Weighted clusters for the spin-1 Heisenberg model with single-ion anisotropy on the bond-decorated square-octagon lattice, J = (0.6, 1), Δ = 1, D = 4

Spins 1 sit on the infinite square-octagon lattice with an extra site on every bond. Its 2D cell has ten sites (A1 to A4, B1 to B4, C1, C2), and C1(0,1) is C1 shifted by (0,1) cells. Each cell's twelve bonds form two symmetry classes:
class 1, J₁ = 0.6: A1–B1, A1–B2, A2–B1, A2–B3, A3–B3, A3–B4, A4–B2, A4–B4 (making octagons)
class 2, J₂ = 1: A1–C1, A2–C2, A3–C1(0,1), A4–C2(1,0) (making three-site paths)
H = Σ J (SˣᵢSˣⱼ + SʸᵢSʸⱼ + Δ SᶻᵢSᶻⱼ) + D Σ (Sᶻᵢ)² counts each bond once, with Δ = 1, D = 4 and ħ = 1. Bound the ground-state energy per site, e.

Bounds are rounded outwards (lower ones down, upper ones up). Unless stated otherwise, gaps and percentages come from the printed numbers.

Let t₁, t₂ be the means of ⟨SˣSˣ + SʸSʸ⟩ over each class, z₁, z₂ those of ⟨SᶻSᶻ⟩ over each class and q(A), q(B), q(C) those of ⟨(Sᶻ)²⟩ over each letter's sites. Then e = 0.48 t₁ + 0.4 t₂ + 0.48 z₁ + 0.4 z₂ + 1.6 q(A) + 1.6 q(B) + 0.8 q(C). One bond splits by its total Sᶻ, with levels −1.2, 0.6, −0.6, −0.6, 0.6, 0.6 in class 1; −2, 1, −1, −1, 1, 1 in class 2. (Sᶻ)² is 0 or 1. Term by term, e ≥ −(4/5) × 1.2 − (2/5) × 2 = −1.7600.

Any state bounds e from above. These repeat a unit along the given cell vectors, perhaps with commuting or disjoint gates on top, so that interval arithmetic can evaluate them on the infinite lattice.
optimized unit | repeated by | e ≤
ten unentangled spins | (1,0) (0,1) | 10⁻⁶
one 10-site cluster | (1,0) (0,1) | −0.1570
two 10-site clusters joined by five 3-site and one 2-site gate | (1,0) (0,2) | −0.1842

For Anderson's cluster bound, spread one cell's total couplings, 4.8 for t₁, 4 for t₂, 4.8 for z₁, 4 for z₂, 16 for q(A), 16 for q(B) and 8 for q(C), over the matching terms in a cluster, to make an operator W. Averaged over its symmetry copies, ⟨W⟩ = 10e in the ground state, so e ≥ λ/10 for its lowest eigenvalue λ. The weights can be tuned, and other terms added with weights that cancel over equivalent places, since neither changes that average. These are five of 23 clusters tried with tuned weights, each the best trade-off of bound and simplicity in its size range, except IV, picked as a weaker contrast:
I, a class-1 bond with two of its three neighbours: A1, B1, C1, A2
II, A1 with its three neighbours and one further site: A1, C1, A3(0,−1), B1, B2
III, A1 with its three neighbours and three further sites: A1, C1, A3(0,−1), B1, B2, A2, A4
IV, C1 with its two neighbours and four further sites: C1, A1, A3(0,−1), B1, B2, B3(0,−1), B4(0,−1)
V, A1 with its three neighbours and five further sites: A1, C1, A3(0,−1), B1, B2, A2, A4, B3(0,−1), B4(0,−1)

The table has certified lower bounds on e, with the number of free weights in brackets. The gap is from a row's best bound to the best trial state's energy, relative to 2.8509, that state's depth below the infinite-temperature energy 8/3.
cluster | sites | bonds by class | equal weights | tuned weights | added pair terms | added three-site terms | gap | seconds
I | 4 | 2+1 | −0.3261 | −0.2529 (3) | −0.2528 (4) | −0.2526 (6) | 2.4% | 0.2
II | 5 | 2+2 | −0.2665 | −0.2158 (3) | −0.2156 (4) | −0.2153 (6) | 1.1% | 0.5
III | 7 | 4+2 | −0.2526 | −0.1895 (6) | −0.1895 (8) | −0.1893 (12) | 0.18% | 1
IV | 7 | 4+2 | −0.2147 | none free | none free | none free | 1.1% | 0.2
V | 9 | 6+2 | −0.2516 | −0.1879 (9) | −0.1875 (21) | not run | 0.12% | 14
On V, tuned weights close 95% of the gap from −0.2516 and added pair terms 0.59%.

Number the sites of V from 1 to 9. Each row's terms share its weight evenly.
for | terms | equal weight | mean in a ground state of that W | tuned weight
t₁ | 1–4, 1–5 | 1.6 | −0.406 | 3
t₁ | 3–8, 3–9 | 1.6 | −0.407 | 0.2
t₁ | 4–6, 5–7 | 1.6 | −0.422 | 1.6
t₂ | 1–2 | 2 | −0.693 | 2.3
t₂ | 2–3 | 2 | −0.693 | 1.7
z₁ | 1–4, 1–5 | 1.6 | −0.020 | 6.6
z₁ | 3–8, 3–9 | 1.6 | −0.020 | 2.3
z₁ | 4–6, 5–7 | 1.6 | −0.022 | −4.1
z₂ | 1–2 | 2 | −0.059 | 5.2
z₂ | 2–3 | 2 | −0.059 | −1.2
q(A) | 1 | 4 | 0.109 | 13.7
q(A) | 3 | 4 | 0.109 | 2.3
q(A) | 6, 7 | 8 | 0.023 | 0
q(B) | 4, 5 | 8 | 0.045 | 15.8
q(B) | 8, 9 | 8 | 0.023 | 0.2
q(C) | 2 | 8 | 0.121 | 8
Equal weights let q(A) be 0.023 on site 6 but 0.109 on the equivalent site 1. Tuning gives these two terms the weights 0 and 14, and both means become 0.062 in a mixture of the tuned W's lowest states. For total Sᶻ = 0, 1, 2, 3, 4, W's lowest levels are −1.8792, −1.8476, −1.8012, −1.7394, −1.5811, and no other sector goes below the least of them. With these rounded weights, interval Cholesky factorization proves W ≥ −1.8793, so e ≥ −0.1880. The table's −0.1879 comes from a separate certificate, with the weights tuned to seven decimals.

That optimum still tells apart operators that the lattice makes equivalent. Added terms equalize the sets (a) and (b) in turn, each the best of up to four tried, using three of the twelve further free weights.
set | added terms | mean beforehand | weight
(a) | SˣSˣ + SʸSʸ on 4–5 | 0.107 | −0.06
(a) | SˣSˣ + SʸSʸ on 8–9 | 0.279 | 0.06
(b) | (Sᶻ₁)²(Sᶻ₄)², (Sᶻ₁)²(Sᶻ₅)² | 0.0130 | −4.39
(b) | (Sᶻ₃)²(Sᶻ₈)², (Sᶻ₃)²(Sᶻ₉)² | 0.0131 | 0.57
(b) | (Sᶻ₄)²(Sᶻ₆)², (Sᶻ₅)²(Sᶻ₇)² | 0.0133 | 3.82
The 16 earlier weights are now 2.33, 0.73, 1.74, 2.52, 1.48, 6.06, 0.63, −1.89, 1.89, 2.11, 11.61, 4.42, −0.03, 15.94, 0.06, 8. With this rounding, W ≥ −1.8747, so e ≥ −0.1875, a gain of 0.0005. With unrounded weights, the two steps bring 89% and 11% of the gain.

So −0.1875 ≤ e ≤ −0.1842, which is 0.1842 to 0.1875 below the unentangled state's 0. Diagonalizing 10 sites with periods (1,0) (0,1) gives an uncertified −0.1866.
uncertified mean | optimum of cluster V | best trial state | difference × coefficient in e
t₁ | −0.3265 | −0.3026 | 0.0115
t₂ | −0.5282 | −0.5211 | 0.0028
z₁ | −0.0125 | −0.0114 | 0.0005
z₂ | −0.0343 | −0.0338 | 0.0002
q(A) | 0.0618 | 0.0586 | −0.0051
q(B) | 0.0273 | 0.0243 | −0.0048
q(C) | 0.0722 | 0.0699 | −0.0018
The last column adds up to 0.0033, which is cluster V's gap.

Retuning cluster III, without added terms, at other values of D gives these bounds, beside some of its uncertified means:
D | e ≥ | q(A) | q(B) | q(C)
1 | −0.6915 | 0.42 | 0.31 | 0.43
2 | −0.4022 | 0.24 | 0.14 | 0.26
3 | −0.2601 | 0.12 | 0.06 | 0.13
5 | −0.1488 | 0.04 | 0.02 | 0.05
6 | −0.1225 | 0.03 | 0.01 | 0.03
8 | −0.0904 | 0.01 | 0.01 | 0.02
Used as a trial state at another D, the original ground state has energy e + (0.4 q(A) + 0.4 q(B) + 0.2 q(C))(D − 4), which can't be below that row's bound. Since e ≤ −0.1842, D = 5 gives 0.4 q(A) + 0.4 q(B) + 0.2 q(C) ≥ (−0.1488 + 0.1842)/1 ≥ 0.035 and D = 3 gives 0.4 q(A) + 0.4 q(B) + 0.2 q(C) ≤ (−0.2601 + 0.1842)/(−1) ≤ 0.076.